Stability against breakup of a biexciton with hole masses 10 and 5 and electron masses 3 and 1 in a plane

Four point charges move in a continuous plane, with H = Σ pᵢ²/2mᵢ + Σᵢ<ⱼ qᵢqⱼ/rᵢⱼ and ħ = 1. Particles 1 to 4 have charges +1, +1, −1, −1 and masses 10, 5, 3, 1. E is the bottom of the spectrum, at zero total momentum. Labels such as 13 name groups of particles. Is there a bound state, and by how much?

All bounds are rounded outwards (lower ones down, upper ones up), with T and the required −V rounded up. Percentages come from the printed numbers and, except the first trial function's, are rounded down.

By the HVZ theorem the continuum starts at the lowest breakup into two fragments. A trial energy proves binding only against lower bounds on those. A fragment with no attraction counts as 0, and a pair with attraction −g/r and ν = 1/mᵢ + 1/mⱼ has −2g²/ν. Triples are bounded below by a verified local energy (Barta) or by their pairs. Upper bounds come from Gaussians or from their own breakups. Rounded outwards:
13: g = 1, ν = 13/30, energy [−4.6154, −4.6153]
14: g = 1, ν = 1.1, energy [−1.8182, −1.8181]
23: g = 1, ν = 8/15, energy −3.75
24: g = 1, ν = 1.2, energy [−1.6667, −1.6666]
123: [−4.9070, −4.8737], at least 5.5% below its pair 13
124: [−2.1010, −2.0842], at least 14% below its pair 14
134: [−4.6232, −4.6153], not shown to be below its pair 13
234: [−3.7592, −3.7500], not shown to be below its pair 23

The breakups are:
fragments | their charges | energy
13 + 24 | 0, 0 | [−6.2821, −6.2819]
14 + 23 | 0, 0 | [−5.5682, −5.5681]
123 + 4 | +1, −1 | [−4.9070, −4.8737]
134 + 2 | −1, +1 | [−4.6232, −4.6153]
234 + 1 | −1, +1 | [−3.7592, −3.7500]
124 + 3 | +1, −1 | [−2.1010, −2.0842]
12 + 34 | +2, −2 | 0
The lowest is 13 + 24.

A first trial function is exp(−Σ aᵢⱼrᵢⱼ²), with a₁₃ = 8.4, a₁₄ = 0.0087, a₂₃ = 0.037, a₂₄ = 1.1 and the rest zero. Its kinetic energy is Σaν ≈ (8.4 × 13/30 + 0.0087 × 1.1 + 0.037 × 8/15 + 1.1 × 1.2) ≈ 4.99. Each ⟨1/r⟩ is √(2π/Ω), where Ω is the pair's resistance in a network of conductances aᵢⱼ: Ω₁₂ = 21.99, Ω₁₃ = 0.1189, Ω₁₄ = 22.55, Ω₂₃ = 21.92, Ω₂₄ = 0.9033, Ω₃₄ = 22.48. The potential energy is 0.5345 − 7.269 − 0.5279 − 0.5354 − 2.637 + 0.5287 ≈ −9.91. The total, about −4.92, is 22% short of −6.2821.

Sums of such Gaussians, with every aᵢⱼ locally optimized as a random search adds terms, under a growing cap on their widths, give in ball arithmetic the upper bounds U. Margins are relative, and rounded down.
Gaussians | U | margin below −6.2821 | seconds
1 | −4.92 | −21.7% | 0.04
3 | −5.94 | −5.45% | 0.1
8 | −6.23 | −0.830% | 0.3
20 | −6.6039 | 5.12% | 0.8
60 | −6.6780 | 6.30% | 2.6
200 | −6.6873 | 6.45% | 12

U first passes −6.2821 with 20 Gaussians. The system is bound, by at least 0.405. A separate splitting of H into triples gives E ≥ −7.778, so the binding energy is at most 1.50.

In the last trial state (⟨1/r⟩ is rounded so as to raise the energy, and ⟨r⟩ is uncertified):
pairs | qᵢqⱼ | ⟨1/r⟩ | ⟨r⟩ | ⟨r⟩ of the pair alone
12 | +1 | 2.7272 | 0.542 | –
13 | −1 | 7.7333 | 0.279 | 0.217
14 | −1 | 2.7983 | 0.682 | 0.550
23 | −1 | 4.6626 | 0.473 | 0.267
24 | −1 | 3.1429 | 0.613 | 0.600
34 | +1 | 2.2354 | 0.732 | –
Its potential energy is thus V ≤ −13.374, and its kinetic energy is found to be T ≤ 8.9759/m₁ + 4.2415/m₂ + 10.038/m₃ + 1.5956/m₄. For other masses the same state, best dilated, gives E ≤ −V²/(4T). That proves binding if it's below each breakup whose fragments don't have opposite charges, since a 1/r tail binds any that do. For example:
change | T | E ≤ | those breakups ≥ | verdict
m₁ × 0.8 | 6.9119 | −6.469 | −6.031 (13 + 24) | bound
m₁ × 1.25 | 6.5080 | −6.870 | −6.506 (13 + 24) | bound
m₂ × 0.8 | 6.8996 | −6.480 | −6.216 (13 + 24) | bound
m₂ × 1.25 | 6.5179 | −6.860 | −6.340 (13 + 24) | bound
m₃ × 0.8 | 7.5240 | −5.943 | −5.538 (13 + 24) | bound
m₃ × 1.25 | 6.0183 | −7.430 | −7.122 (13 + 24) | bound
m₄ × 0.8 | 7.0864 | −6.310 | −5.995 (13 + 24) | bound
m₄ × 1.25 | 6.3684 | −7.021 | −6.616 (13 + 24) | bound
At the original masses it's enough that −V ≥ 12.964 > √(4 × 6.6875 × 6.2821). The repulsions add up to at most 4.963 and can only raise thresholds, so they could all be 8.2% stronger.